The saturation field of the spin-1 XXZ two-leg ladder with single-ion anisotropy

Each cell n ∈ ℤ has spins aₙ and bₙ of length 1 (ħ = 1), and

H = H₀ − h Sᶻ_total, with H₀ = Σₙ [aˣₙaˣₙ₊₁ + aʸₙaʸₙ₊₁ + bˣₙbˣₙ₊₁ + bʸₙbʸₙ₊₁ + 2 (aᶻₙaᶻₙ₊₁ + bᶻₙbᶻₙ₊₁) − 2 (aˣₙbˣₙ + aʸₙbʸₙ) − 4 aᶻₙbᶻₙ − (aᶻₙ)² − (bᶻₙ)²].

Bracket h_sat, the least h at which the polarized state is a ground state.

Bounds and percentage ranges are rounded outwards (lower ends down, upper ends up). Excesses come from the printed numbers.

The polarized state has ⟨H₀⟩ = 2 × 2 × 1 − 4 × 1 − 2 × 1 = −2 per cell. A magnon (one spin lowered by a step) of momentum k costs an eigenvalue of h + T, where the Hermitian matrix T has

T_aa = 1 + 2 cos k, T_bb = 1 + 2 cos k, T_ab = −2.

With u = cos k, det(h + T) = (h + 2u − 1)(h + 2u + 3). This is (h + 1)(h + 5) at k = 0 and (h − 3)(h + 1) at k = π. Over all k, the largest root in h occurs at k = π. Below it a magnon lowers the energy, so h_sat ≥ h₁ = 3, where det(h + T) = 4(u + 1)(u + 3).

For each spin let ν = s − Sᶻ and β = S⁺/√(2s). Then, summing the quadratic form over sites, H = const + β†(h + T)β + V, with

V = Σₙ [2 [ν(aₙ)ν(aₙ₊₁) + ν(bₙ)ν(bₙ₊₁)] − 4 ν(aₙ)ν(bₙ) + (h − 1) ν(aₙ)(ν(aₙ) − 1)/2 + (h − 1) ν(bₙ)(ν(bₙ) − 1)/2].

At h = 3, with |A|² = A†A, β†(h + T)β = Σₙ [(1/2) |a⁺ₙ + a⁺ₙ₊₁|² + (1/2) |b⁺ₙ + b⁺ₙ₊₁|² + |a⁺ₙ − b⁺ₙ|²]. Magnons attract through ν(aₙ)ν(bₙ), so h₁ might not suffice.

N magnons that change H₀ by E prove h_sat ≥ −E/N. A site named twice is lowered twice. Each row below limits the span from the first magnon to the last, in sites ordered a₁, b₁, a₂, …, which cramps the larger N.

N | greatest span | states | momentum | mean span | h_sat ≥ | above h₁?
2 | 48 | 98 | 0 | 6.1 | 3.0175 | yes
3 | 24 | 648 | π | 1.4 | 3.2902 | yes
4 | 12 | 860 | 0 | 1.1 | 4.0970 | yes
5 | 8 | 756 | π | 5.4 | 3.7062 | yes
6 | 6 | 432 | 0 | 4.9 | 3.4465 | yes

The four magnons favour a₁a₁b₁b₁ (96%), a₁a₁b₁b₂ (0.90%) and a₁b₁b₁a₂ (0.90%), with the rest spread over other configurations.

From above, H is the sum of the translates of

K = aˣ₁aˣ₂ + aʸ₁aʸ₂ + bˣ₁bˣ₂ + bʸ₁bʸ₂ + 2 (aᶻ₁aᶻ₂ + bᶻ₁bᶻ₂) − (aˣ₁bˣ₁ + aʸ₁bʸ₁) − (aˣ₂bˣ₂ + aʸ₂bʸ₂) − 2 (aᶻ₁bᶻ₁ + aᶻ₂bᶻ₂) − (1/2) [(aᶻ₁)² + (aᶻ₂)² + (bᶻ₁)² + (bᶻ₂)²] − h[(1/2) (aᶻ₁ + aᶻ₂ + bᶻ₁ + bᶻ₂)],

whose polarized state lies below all its states with 1, 2, 3 and 4 magnons beyond h ≈ 3.000, 3.155, 3.457 and 4.1624 respectively (no larger number needs more than the highest of these), so h_sat ≤ 4.163. Longer runs of sites, and added terms that cancel between translates, give these upper bounds:

best cluster tried of each length | equal shares | best terms added | excess over 4.0970 | time
a₁…b₂ | 4.163 | 4.163 | 1.6% | 0.1 s
a₁…a₃ | 4.951 | 4.119 | 0.54% | 0.3 s
b₁…a₄ | 4.624 | 4.108 | 0.27% | 1 s

So 4.0970 ≤ h_sat ≤ 4.108, which exceeds h₁ by 36.5 to 37.0%. The lower bound comes from the row with N = 4 and greatest span 12, and the upper from the row b₁…a₄, by separate certificates that are not printed.

With coupling g on (aᶻₙ)² + (bᶻₙ)², and 2, 3 and 4 magnons kept within spans of only 32, 16 and 10 sites, which can understate or hide their binding:

g | h₁ | reached at | from 2 to 4 magnons | best upper bound on b₁…a₄
−0.25 | 3.75 | k = π | 4.1181 (N = 4) | 4.1346
−0.5 | 3.5 | k = π | 4.1098 (N = 4) | 4.1242
−1.5 | 2.5 | k = π | 4.0872 (N = 4) | 4.0960
−2 | 2 | k = π | 4.0795 (N = 4) | 4.0867
−3 | 1 | k = π | 4.0677 (N = 4) | 4.0728